One biased qubit and three modes with transverse and quadrature coupling

With Pauli matrices X, Y, Z and untruncated oscillators a, b and c, in units of a's quantum,
H = 0.1X + 0.5Z + a†a + 1.5b†b + c†c + 0.4X(a + a†) + X(b + b†) + [0.8iYc† + h.c.].
Bound the ground energy E from below, by sums of squares and by constraints on the ground state's moments.

Bounds are rounded outwards (lower ones down, upper ones up). Gaps and percentages come from the printed numbers, unless stated otherwise.

H is real. A Ritz state with up to 10 quanta gives E ≤ −1.3053238, which is S ≈ 0.795 below the uncoupled level at −0.510. Dropping the squares A†A with A = 0.4X + a, 1.5A†A with A = (2/3)X + b and A†A with A = 0.8iY + c leaves −22/15 + 0.1X + 0.5Z, so E ≥ −1.9766, a gap of 0.84 S.

Any other squares A†A may be dropped too, if what remains acts on the qubit alone. Letting A combine a, a†, b, b†, c, c† and qubit operators of the same symmetry gives −1.5853, closing 58% of that gap. Further terms in A, the best pair first, with the runners-up in brackets:
Zc and Zc†: −1.3677, 91% closed (in their place, the pair with Zb would reach about −1.3880 and that with Za −1.5160).
Zb and Zb†: −1.3384, 95% closed (in their place, the pair with Za would reach about −1.3559 and that with Xb −1.3649).
Za and Za†: −1.3336, 96% closed (in their place, the pair with iYb would reach about −1.3338 and that with iYc −1.3350).
Xb and Xb†: −1.3289, 96% closed (in their place, the pair with iYb would reach about −1.3289 and that with Xc −1.3293).
iYc and iYc†: −1.3259, 97% closed (in their place, the pair with Xc would reach about −1.3270 and that with Xa −1.3275).

Pruned and rounded, such a certificate is H = R + Σ Qᵢⱼvᵢ†vⱼ, with Q positive semidefinite and given by its lower triangle:
v = (X, iY, Z, a, a†, b, b†, Zc, Zc†),
Q = [1.004; −0.25, 0.138; −0.042, 0.05, 0.025; 0.304, −0.047, 0.019, 0.975; 0.096, −0.047, −0.019, 0, 0.025; 0.79, −0.093, 0.036, −0.048, −0.01, 1.402; 0.21, −0.093, −0.036, 0.01, 0.048, 0, 0.098; 0.56, −0.096, −0.024, 0.021, 0.105, 0.043, 0.224, 0.901; −0.24, 0.096, 0.024, −0.105, −0.021, −0.224, −0.043, 0, 0.099].
Expanding reproduces H's terms with oscillators, for example:
Xa: 0.304 + 0.096 = 0.4
Xb: 0.79 + 0.21 = 1
iYc: −0.56 − 0.24 = −0.8
a†a: 0.975 + 0.025 = 1
b†b: 1.402 + 0.098 = 1.5
c†c: 0.901 + 0.099 = 1
c: −0.024 + 0.024 = 0
iYa: 0.047 − 0.047 = 0
Za: 0.019 − 0.019 = 0
iYb: 0.093 − 0.093 = 0
What remains is R = −1.389, so E ≥ −1.389. This short version closes 88% of the first gap.

Allowing every A that is linear in the oscillators is the same as minimizing ⟨H⟩ over moments of degree 2 with all ⟨A†A⟩ ≥ 0, and gives −1.3244. An eigenstate also has ⟨[H, O]⟩ = 0, which that optimum violates. Of the most violated cases, these four gain most, with shares from unrounded bounds:
[H, Xb] = −1 − 1.5Xb + iYb − 1.6(Zbc − Zc†b) has the mean 0.084. Imposed alone, it closes 11% of what is left.
[H, Xa] = −0.4 − Xa + iYa − 1.6(Zac − Zc†a) has the mean 0.036. Imposed alone, it closes 2.2% of what is left.
[H, iYc] = 0.8 + Xc − iYc − 0.2Zc − 0.8(Zac + Za†c) − 2(Zbc + Zb†c) has the mean −0.031. Imposed alone, it closes 1.4% of what is left.
[H, iYb] = −Z + Xb − 1.5iYb − 0.2Zb − 0.8(Zab + Za†b) − 2(Zb² + Zb†b) has the mean 0.047. Imposed alone, it closes under 1% of what is left.
A ground state has ⟨O†[H, O]⟩ ≥ 0 as well, since O cannot lower its energy. The cases that limit the fourth moments are
O = a²: ⟨0.8Xa†²a + 2a†²a²⟩ ≤ 0.
O = ab: ⟨Xa†b†a + 0.4Xa†b†b + 2.5a†b†ab⟩ ≤ 0.
O = ac: ⟨0.8iYa†c†a + 0.4Xa†c†c + 2a†c†ac⟩ ≤ 0.
O = b²: ⟨2Xb†²b + 3b†²b²⟩ ≤ 0.
O = bc: ⟨0.8iYb†c†b + Xb†c†c + 2.5b†c†bc⟩ ≤ 0.
O = c²: ⟨1.6iYc†²c + 2c†²c²⟩ ≤ 0.

In the table O runs over the products whose commutator fits the degree, and ⟨Oᵢ†[H, Oⱼ]⟩ is a positive matrix.
constraints | moments | lower bound | gap/S | time
degree 2: squares | 59 | −1.3244 | 0.024 | 20 ms
and [H, O] | 59 | −1.3143 | 0.011 | 20 ms
and O†[H, O] | 59 | −1.3143 | 0.011 | 40 ms
degree 4: squares alone | 429 | −1.3244 | 0.024 | 0.4 s
and O†[H, O] for O = a², ab, ac, b², bc, c² | 429 | −1.30581 | 6.1e-4 | 0.3 s
and [H, O] | 429 | −1.30556 | 3.0e-4 | 0.4 s
and O†[H, O] | 429 | −1.3053254 | 2.0e-6 | 1 s
Squares of degree 4 alone gain nothing, as their quartic terms cannot cancel. The solver's residuals are bounded with the ground state's ‖aᵏψ‖ ≤ 0.4ᵏ, ‖bᵏψ‖ ≤ (2/3)ᵏ and ‖cᵏψ‖ ≤ 0.8ᵏ, which follow from taking those powers for O. Maximizing ⟨H⟩ under the last row's constraints gives E ≤ −1.305226 with no trial state.

With ⟨H⟩ held below the Ritz bound, the sixth row encloses these moments of the equal mixture of ground states:
moment | first row's optimum (uncertified) | proved
⟨X⟩ | −0.358 | [−0.372, −0.367]
⟨Z⟩ | −0.453 | [−0.473, −0.471]
⟨Xa⟩ | −0.243 | [−0.2287, −0.2280]
⟨Xb⟩ | −0.447 | [−0.4248, −0.4238]
⟨iYc⟩ | 0.366 | [0.341, 0.343]
⟨a²⟩ | 0.097 | [0.0912, 0.0915]
⟨a†a⟩ | 0.073 | [0.0650, 0.0656]
⟨b†b⟩ | 0.231 | [0.2116, 0.2126]
⟨c†c⟩ | 0.192 | [0.161, 0.164]